The one-dimensional soft-Coulomb model of [Li–He]⁺

Four electrons on a continuous line repel by w(r) = 1/√(r² + 1), in atomic units. Fixed nuclei of charges 3 and 2 at x = −3 and 3 attract each with v(x) = −3/√((x + 3)² + 1) − 2/√((x − 3)² + 1). E is the lowest singlet, and E′ the lowest triplet. Nuclear repulsion is not included.

Bounds, including those on v, orbital energies and Onsager's cost, are rounded outwards (lower ones down, upper ones up). Gaps and the percentage recovered come from the printed numbers.

Cutting the line at ±15 with Neumann conditions can only lower E, and v ≥ −0.361 outside. With one, two, three or four electrons out there, their repulsion dropped and the rest bounded as below, the energy is at least −6.214 − 0.361 = −6.575, −4.570 − 2 × 0.361 = −5.292, −2.671 − 3 × 0.361 = −3.754 or −4 × 0.361 = −1.444. So a lower bound for |x| < 15 holds on the whole line, up to −6.575.

At the nuclei, v(−3) = −3 − 2/√37 = −3.329 and v(3) = −3/√37 − 2 = −2.493. Inside the cuts, orbitals 1 to 6 have energies of at least −2.671, −1.995, −1.728, −1.380, −1.146, −0.904. Dropping w gives E ≥ −2 × 2.671 − 2 × 1.995 = −9.332.

Onsager: w is positive definite, so the four electrons with countercharges 1.8 and 1.4 at −3 and 3 have energy ≥ 0, self-terms included. In place of their repulsion, v becomes −1.2/√((x + 3)² + 1) − 0.6/√((x − 3)² + 1), at a cost of ½(4 + 1.8² + 1.4²)w(0) + 2.52w(6) ≤ 5.015. The new levels inside the cuts give E ≥ −2 × 0.931 − 2 × 0.588 − 5.015 = −8.053, recovering 58% of w's effect (about 2.20).

A preliminary trial state gives E ≤ −7.12. Bazley's inequality w ≥ P[P(w + c)⁻¹P]⁻¹P − c holds for any projection P and shift c > 0. If P keeps the orbital products with energy under the cutoff −7.12 + 6c, all others stay at or above −7.12, and a finite matrix gives the bound. Projected singly, the pairs in the orbitals (1,1,2,2), even or odd under exchange, would trade means for harmonic means:
pair | number | ⟨w⟩ | 1/⟨1/(w + 0.02)⟩ − 0.02
(1,1) even | 1 | 0.791 | 0.739
(1,2) odd | 3 | 0.180 − 0.0004 ≈ 0.180 | 0.172
(1,2) even | 1 | 0.180 + 0.0004 ≈ 0.180 | 0.173
(2,2) even | 1 | 0.742 | 0.665
First order is about −9.332 + 0.791 + 3 × 0.180 + 0.180 + 0.742 ≈ −7.079. The cutoff −7 keeps 68 singlets and gives −7.153. The best trial state's main configurations in the first eight orbitals have these uncertified weights.
orbitals | energy | in that matrix's lowest state | in the best trial state
(1,1,2,2) | −2 × 2.671 − 2 × 1.995 = −9.332 | 0.9596 | 0.9523
(1,1,2,6) | −2 × 2.671 − 1.995 − 0.904 = −8.241 | 0.0091 | 0.0105
(1,1,2,5) | −2 × 2.671 − 1.995 − 1.146 = −8.483 | 0.0076 | 0.0077
(1,2,2,5) | −2.671 − 2 × 1.995 − 1.146 = −7.807 | 0.0025 | 0.0035
(1,2,2,3) | −2.671 − 2 × 1.995 − 1.728 = −8.389 | 0.0034 | 0.0030
(1,2,2,4) | −2.671 − 2 × 1.995 − 1.380 = −8.041 | 0.0024 | 0.0030
(1,1,4,4) | −2 × 2.671 − 2 × 1.380 = −8.102 | 0.0025 | 0.0029
all others | – | 0.0129 | 0.0171

Rayleigh–Ritz with walls at ±15 gives upper bounds, and gaps are relative to w's effect, 2.20.
c | cutoff | Neumann states | lower | upper | gap | time
0.02 | −7 | 68 | −7.153 | −7.124 | 1.3% | 70 ms
0.15 | −6.22 | 199 | −7.140 | −7.127 | 0.59% | 0.12 s
0.3 | −5.32 | 565 | −7.1344 | −7.1288 | 0.25% | 0.33 s
So −7.1344 ≤ E ≤ −7.1288. The trial state has ⟨Σw⟩ ≈ 2.14 and largest natural occupations 1.992, 1.981, 0.018, 0.007, with 2.01 and 1.99 electrons nearest to x = −3 and 3.

The same method encloses the other state.
state | bound without w (inside the cuts) | main orbitals and weight | lower | upper | minus E
lowest triplet | −9.065 | (1,1,2,3), 55% | −6.7652 | −6.7601 | [0.3636, 0.3743]

Moving the two nuclei gives:
distance | nuclear repulsion | that plus E | E′ − E
5 | 6w(5) = 1.1767 | [−6.1530, −6.1478] | [0.3608, 0.3743]
5.5 | 6w(5.5) = 1.0733 | [−6.1502, −6.1449] | [0.3592, 0.3728]
6 | 6w(6) = 0.98639 | [−6.1481, −6.1424] | [0.3636, 0.3743]
6.5 | 6w(6.5) = 0.9123 | [−6.1462, −6.1405] | [0.3645, 0.3789]
7.5 | 6w(7.5) = 0.7930 | [−6.1438, −6.1378] | [0.3749, 0.3899]